Certified correlations of the spin-½ Heisenberg tetramerized chain

Each cell n ∈ ℤ has spins aₙ, bₙ, cₙ and dₙ of length ½ (ħ = 1), and

H = Σₙ [aₙ·bₙ + bₙ·cₙ + cₙ·dₙ + 0.5 dₙ·aₙ₊₁].

Bound the mean of O = bₙ·cₙ, averaged over n, in every ground state, and then other correlations.

Bounds, including those on probabilities, are rounded outwards (lower ones down, upper ones up). Widths and probabilities come from the printed bounds.

The spectrum of O runs from −0.75 to 0.25. A matrix-product state of bond dimension χ = 48 has energy at most U = −1.6483 per cell. A ground state of H is a trial state for H + tΣₙO, so if that operator's energy is at least L(t), then t⟨O⟩ ≥ L(t) − U.

For t = 0.5, that operator is the sum of the translates of

K = a₁·b₁ + 1.5 b₁·c₁ + c₁·d₁ + 0.5 d₁·a₂.

The sectors of K begin at −1.8812 for total spin ½, −1.166 for 3/2 and 1 for 5/2. So ⟨O⟩ ≥ (−1.882 + 1.6483)/0.5 ≥ −0.468.

For t = −0.25, take

K = 0.25 a₁·b₁ + 0.75 a₂·b₂ + 0.5 b₁·c₁ + 0.25 b₂·c₂ + c₁·d₁ + 0.5 d₁·a₂.

The sectors of K begin at −1.5991 for total spin ½, −1.360 for 3/2, −0.528 for 5/2 and 0.8125 for 7/2. So ⟨O⟩ ≤ (−1.600 + 1.6483)/(−0.25) ≤ −0.193.

Averaged over translations, any state's density matrix on the consecutive sites a₁, b₁, c₁, d₁, a₂, b₂, c₂, d₂, a₃, b₃, c₃ (written a₁…c₃) has equal marginals on its first and last seven spins. Minimizing the energy over all such matrices, at round values of t picked with hindsight from the optimization below, gives:

t | L(t) | ⟨O⟩
−0.2 | −1.6023 | ≤ −0.230
−0.1 | −1.6245 | ≤ −0.238
−0.05 | −1.6369 | ≤ −0.228
0.05 | −1.6642 | ≥ −0.318
0.1 | −1.6792 | ≥ −0.309
0.2 | −1.7118 | ≥ −0.318

With t optimized for each side, and shown rounded, the interval closes as follows. Each row rests on separate certificates, which are not printed. Widths are fractions of the operator's spectral range.

best cluster tried of each length, by L(0) | L(0) | best t (lower, upper) | ⟨O⟩ | width | time
a₁…a₂ | −1.692 | 0.513, −0.5214 | −0.466 to −0.121 | 35% | 0.3 s
d₁…a₃ | −1.678 | 0.429, −0.42 | −0.449 to −0.168 | 28% | 0.05 s
a₁…c₂ | −1.661 | 0.26, −0.262 | −0.391 to −0.203 | 19% | 0.06 s
a₁…d₂ | −1.661 | 0.26, −0.262 | −0.391 to −0.203 | 19% | 0.1 s
a₁…a₃ | −1.6522 | 0.147, −0.15 | −0.330 to −0.226 | 10% | 0.2 s
a₁…b₃ | −1.6518 | 0.14, −0.14 | −0.326 to −0.227 | 9.9% | 0.7 s
a₁…c₃ | −1.65011 | 0.10, −0.103 | −0.309 to −0.238 | 7.1% | 3 s

Without any U, a₁…c₃ allows −0.75 to 0.25; with U = −0.87499 (χ = 1), −0.75 to 0.248; with U = −1.569 (χ = 2), −0.514 to −0.048; with U = −1.64754 (χ = 4), −0.316 to −0.231.

The same method bounds other means. The last two columns, from the density matrix that gives L(0) and from the trial state, are uncertified.

operator | spectral range | proved on a₁…c₃ | width | at L(0) | trial state
aₙ·bₙ | 1 | −0.673 to −0.624 | 4.9% | −0.650 | −0.656
bₙ·cₙ | 1 | −0.309 to −0.238 | 7.1% | −0.273 | −0.266
dₙ·aₙ₊₁ | 1 | −0.194 to −0.114 | 8.0% | −0.153 | −0.140
aₙ·cₙ | 1 | 0.168 to 0.200 | 3.2% | 0.185 | 0.183
cₙ·aₙ₊₁ | 1 | 0.082 to 0.130 | 4.8% | 0.107 | 0.101
aₙ·dₙ | 1 | −0.272 to −0.208 | 6.4% | −0.240 | −0.240
bₙ·aₙ₊₁ | 1 | −0.093 to −0.028 | 6.5% | −0.060 | −0.047
cₙ·bₙ₊₁ | 1 | −0.133 to −0.075 | 5.8% | −0.103 | −0.100
aₙ·aₙ₊₁ | 1 | 0.039 to 0.098 | 5.9% | 0.069 | 0.058

These averages over n have consequences. The spins aₙ and bₙ are entangled for at least some n, as −0.624 < −0.25, the limit for separable states, and form a singlet with mean probability 87.4 to 92.3%.